Torsional levels of 4-bromo-1-butyne

Let φ be the Br–C–C–C dihedral angle of 4-bromo-1-butyne (SMILES C#CCCBr). In cm⁻¹, on 2π-periodic functions,

H = −(d/dφ)F(d/dφ) + V, F = 0.839 + 0.378 cos φ + 0.342 cos 2φ + 0.167 cos 3φ + 0.082 cos 4φ,
V = 1051 + 426 cos φ + 180 cos 2φ + 805 cos 3φ.

V was fitted to MP2/def2-TZVP energies along a relaxed scan (rms error 10 cm⁻¹), and F to the inverse reduced moment of inertia; the rounded numbers define H. Let E₀ < E₁ < … be the levels whose states are even in φ. Bound the ground level E₀ and the spacings above it, and find what they prove about the shape of 4-bromo-1-butyne. All claims are about this model, not about experiment.

Bounds, including derived ones, the tabulated min U and any figure marked "at least", are rounded outwards (lower ones down, upper ones up). Percentages come from the printed numbers.

Between 0° and 180°, V peaks at 0° (2462.0) and 120° (1553.2). The well at 65° has V = 337.670 and V″ = 7259.13, so its harmonic quantum is √(2·0.601302·7259.13) = 93.434 and its harmonic ground level 384.387. The well at 180° has V = 0.000 and V″ = 6951.00, so its harmonic quantum is √(2·0.718000·6951.00) = 99.908 and its harmonic ground level 49.954.

For any S(φ), Barta's inequality with exp S gives E₀ ≥ min U, where U = V − (FS′)′ − FS′². A cosine series S makes U a polynomial in cos φ, whose minimum is checked by Sturm's theorem.

S = −25 cos φ gives U ≈ 842.3 + 376.3 cos φ + 342.8 cos 2φ + 802.1 cos 3φ + 19.5 cos 4φ + 21.0 cos 5φ + 12.8 cos 6φ, with the minima 29.5 at 66° and 17.9 at 180°.

S = −35.06 cos φ + 8.35 cos 2φ gives a U with the minima 49.407 at 74° and 49.039 at 175°.

S = −21.32714 cos φ + 18.12 cos 2φ + 2.805 cos 3φ gives a U with the minima 49.2969 at 44°, 49.2030 at 118° and 49.1832 at 175°.

cosines in S | best min U found | distance to the upper bound 49.260963, relative to the zero-point energy 49.3 | time
1 | 17.9 | 64% | 70 ms
2 | 49.03 | 0.47% | 100 ms
3 | 49.183 | 0.16% | 200 ms
4 | 49.26081 | 0.00031% | 300 ms

Excited levels need another argument. Keep cos mφ for m ≤ M. Within the omitted waves H ≥ 0.561m², and only the first 4 of them couple back, so a finite matrix bounds every level from below. That floor passes E₂ only from m ≈ √(384.8/0.561) = 26.2. The upper ends are Ritz values, and the results after this table use M = 50.

M | E₀ | E₂ | time
10 | [−187, 73] | [−23, 513] | 8 ms
20 | [−44, 50] | [96, 386] | 20 ms
30 | [49.2600, 49.2612] | [243, 385] | 30 ms
40 | [49.260962, 49.260963] | [384.832090, 384.832109] | 40 ms
50 | [49.260962, 49.260963] | [384.832106, 384.832107] | 50 ms

In this table Barta's bound with 4 cosines is passed at M = 40. The lowest harmonic level, 49.954, is too high by at least 0.69.

With E₁ in [243.0263, 243.0264], the spacing E₁ − E₀ is 193.76 to 193.77. The same truncation works in the other sector, where the bounds are subtracted before rounding. Among sin mφ, the lowest level is 97.904 to 97.905 above E₀. E₀ is about 1503.9 below the lowest peak, at 120°.

Which levels belong to the well at 65°? A Ritz vector's residual, over the certified distance to the neighbouring levels, bounds the error in any probability (Davis–Kahan), here by 3×10⁻⁵. The weights from 0° to 120°, with its symmetric images, are:

level | energy | weight
E₀ | [49.260962, 49.260963] | ≤ 0.001
E₁ | [243.0263, 243.0264] | ≤ 0.001
E₂ | [384.832106, 384.832107] | ≥ 0.999

So E₂ is the first of these levels to lie mostly in that range, and it is below the well's rim, 1553.2. That conformer of 4-bromo-1-butyne is 335.57 to 335.58 cm⁻¹ above the ground level. Against the well at 180°, the minima alone would say 337.67, and the harmonic levels 334.43.

Gaps and ratios use the printed bounds unless stated. Intermediate decimals and uncertified values are each rounded from full precision.